Local energies of the frustrated Ising chain in a tilted field

Each site n ∈ ℤ has a spin ½, with Pauli matrices Xₙ, Yₙ, Zₙ, and

H = Σₙ [ZₙZₙ₊₁ + 0.5 ZₙZₙ₊₂ − Xₙ − Zₙ].

Bound the ground-state energy per site, e, by Barta's inequality with Jastrow functions.

Bounds are rounded outwards (lower ones down, upper ones and ⟨H⟩ up), but a fraction's decimal after ≈ is rounded to the nearest. Gaps come from the printed bounds.

No off-diagonal element in the z basis is positive. The ground state is then nonnegative, so for any ψ > 0, e is an average of the local energy Hψ/ψ per site over configurations, and at least its minimum.

For ψ = 1 the local energy is −0.5 on the repeated pattern ↑, 1.5 on ↓, −1.5 on ↑↓, −11/6 on ↑↑↓ and −7/6 on ↑↓↓, and a search of all patterns finds nothing lower than −11/6 ≈ −1.8333.

For ψ = Πₙ u^((1/2) Zₙ) v^((1/2) ZₙZₙ₊₁), lowering Zₙ multiplies ψ by u⁻¹ v^(−Zₙ₋₁ − Zₙ₊₁) (with the values before the move).

pattern | local energy | at u = 4/3, v = 2/3
↑ | 0.5 − u⁻¹v⁻² | −1.1875
↓ | 2.5 − uv⁻² | −0.5000
↑↓ | −0.5 − 0.5(u⁻¹v² + uv²) | −0.9630
↑↑↓ | −5/6 − (2/3)u⁻¹ − (1/3)uv² | −1.5309
↑↑↑↓ | −0.5 − 0.25(u⁻¹v⁻² + uv²) − 0.5u⁻¹ | −1.4450
↑↑↓↓ | −0.5 − 0.5(u⁻¹ + u) | −1.5417

Each piece of the local energy depends on at most three consecutive spins, so a configuration is a path through overlapping words, and the lowest is a cycle. The table shows a few, including the lowest from a search of them all, the pattern ↑↑↓↓, so e ≥ −37/24 ≈ −1.5417. In units of 1/432, the pieces that depend on a word's last spin and on none later add up to −513 on ↑↑↑, −540 on ↑↑↓, −904 on ↑↓↑, 72 on ↑↓↓, −540 on ↓↑↑, 72 on ↓↑↓, −1656 on ↓↓↑, −216 on ↓↓↓. With V equal to −126 on ↑↑, −252 on ↑↓, 0 on ↓↑, −990 on ↓↓, adding V(word without its first spin) − V(word without its last) brings each to −666 or more.

For ψ = Πₙ u^((1/2) Zₙ) v^((1/2) ZₙZₙ₊₁) w^((1/2) ZₙZₙ₊₂), lowering Zₙ multiplies ψ by u⁻¹ v^(−Zₙ₋₁ − Zₙ₊₁) w^(−Zₙ₋₂ − Zₙ₊₂).

pattern | local energy | at u = 11/7, v = 13/17, w = 14/17
↑ | 0.5 − u⁻¹v⁻²w⁻² | −1.1046
↓ | 2.5 − uv⁻²w⁻² | −1.4623
↑↓ | −0.5 − 0.5(u⁻¹v²w⁻² + uv²w⁻²) | −1.4518
↑↑↓ | −5/6 − (2/3)u⁻¹ − (1/3)uv²w² | −1.46532

With words of five spins, the search finds no cycle below the pattern ↑↑↓, so e ≥ −1.4654.

For ψ = Πₙ u^((1/2) Zₙ) v^((1/2) ZₙZₙ₊₁) w^((1/2) ZₙZₙ₊₂) t^((1/2) ZₙZₙ₊₃), lowering Zₙ multiplies ψ by u⁻¹ v^(−Zₙ₋₁ − Zₙ₊₁) w^(−Zₙ₋₂ − Zₙ₊₂) t^(−Zₙ₋₃ − Zₙ₊₃).

pattern | local energy | at u = 16/11, v = 7/10, w = 6/7, t = 12/11
↑ | 0.5 − u⁻¹v⁻²w⁻²t⁻² | −1.1047
↓ | 2.5 − uv⁻²w⁻²t⁻² | −0.8951
↑↓ | −0.5 − 0.5(u⁻¹v²w⁻²t² + uv²w⁻²t²) | −1.3501
↑↑↓ | −5/6 − (2/3)u⁻¹t⁻² − (1/3)uv²w²t⁻² | −1.36513
↑↑↑↓↑↓ | −0.5 − (1/6)(u⁻¹v⁻²w²t⁻² + u⁻¹v²w⁻²t⁻²) − (1/3)(u⁻¹w⁻²t² + uv²t²) | −1.3625
↑↑↑↓↓↓↓ | 0.5 − (1/7)u⁻¹v⁻²w²t² − (2/7)(u⁻¹t² + uv⁻²t² + u) | −1.3339
↑↑↑↓↓↓↓↓ | 0.75 − 0.125(u⁻¹v⁻²w²t² + uv⁻²w⁻²t²) − 0.25(u⁻¹t² + uv⁻² + u) | −1.3147

With words of seven spins, the search finds no cycle below the pattern ↑↑↓, so e ≥ −1.3652.

A matrix-product state of bond dimension 32 gives e ≤ −1.3040. Each row below optimizes one factor for every product of z components of its type. The factors printed above were simplified, so a row of the same type can do better. A gap is the distance to −1.3040 as a fraction of |e| ≈ 1.3040.

products | factors | e ≥ | gap | some lowest patterns | ⟨H⟩ in ψ | time
one site | 1 | −1.777 | 36% | ↑↑↓ | −1.109 | 0.01 s
pairs, distance ≤ 1 | 2 | −1.527 | 17% | ↑, ↑↑↓, ↑↑↓↓ | −1.221 | 0.01 s
pairs, distance ≤ 2 | 3 | −1.4652 | 12% | ↓, ↑↓, ↑↑↓ | −1.284 | 0.01 s
pairs, distance ≤ 3 | 4 | −1.359 | 4.2% | ↑↓, ↑↑↓, ↑↑↑↓↑↓ | −1.3001 | 0.01 s
pairs, distance ≤ 4 | 5 | −1.353 | 3.8% | ↑↓, ↑↑↓, ↑↑↑↓↓ | −1.3003 | 0.01 s
pairs, distance ≤ 5 | 6 | −1.353 | 3.8% | ↑↓, ↑↑↓, ↑↑↑↓↓ | −1.3004 | 0.03 s
pairs, distance ≤ 6 | 7 | −1.345 | 3.1% | ↑↑↓, ↑↑↑↓↓, ↑↑↓↑↓↑↓↑↓ | not computed | 0.2 s
degree ≤ 4, distance ≤ 4 | 15 | −1.317 | 1.0% | ↑, ↑↓, ↑↑↓ | −1.30385 | 0.09 s
degree ≤ 4, distance ≤ 5 | 26 | −1.3138 | 0.75% | ↓, ↑↓, ↑↑↓ | −1.30393 | 0.6 s

So local energies and that state give −1.3138 ≤ e ≤ −1.3040. The lower bound comes from the optimized factors of the row “degree ≤ 4, distance ≤ 5”, by a separate certificate that is not printed. For comparison, locally translation-invariant density matrices on six spins give e ≥ −1.3136 (0.2 s). Altogether, with those density matrices, −1.3136 ≤ e ≤ −1.3040.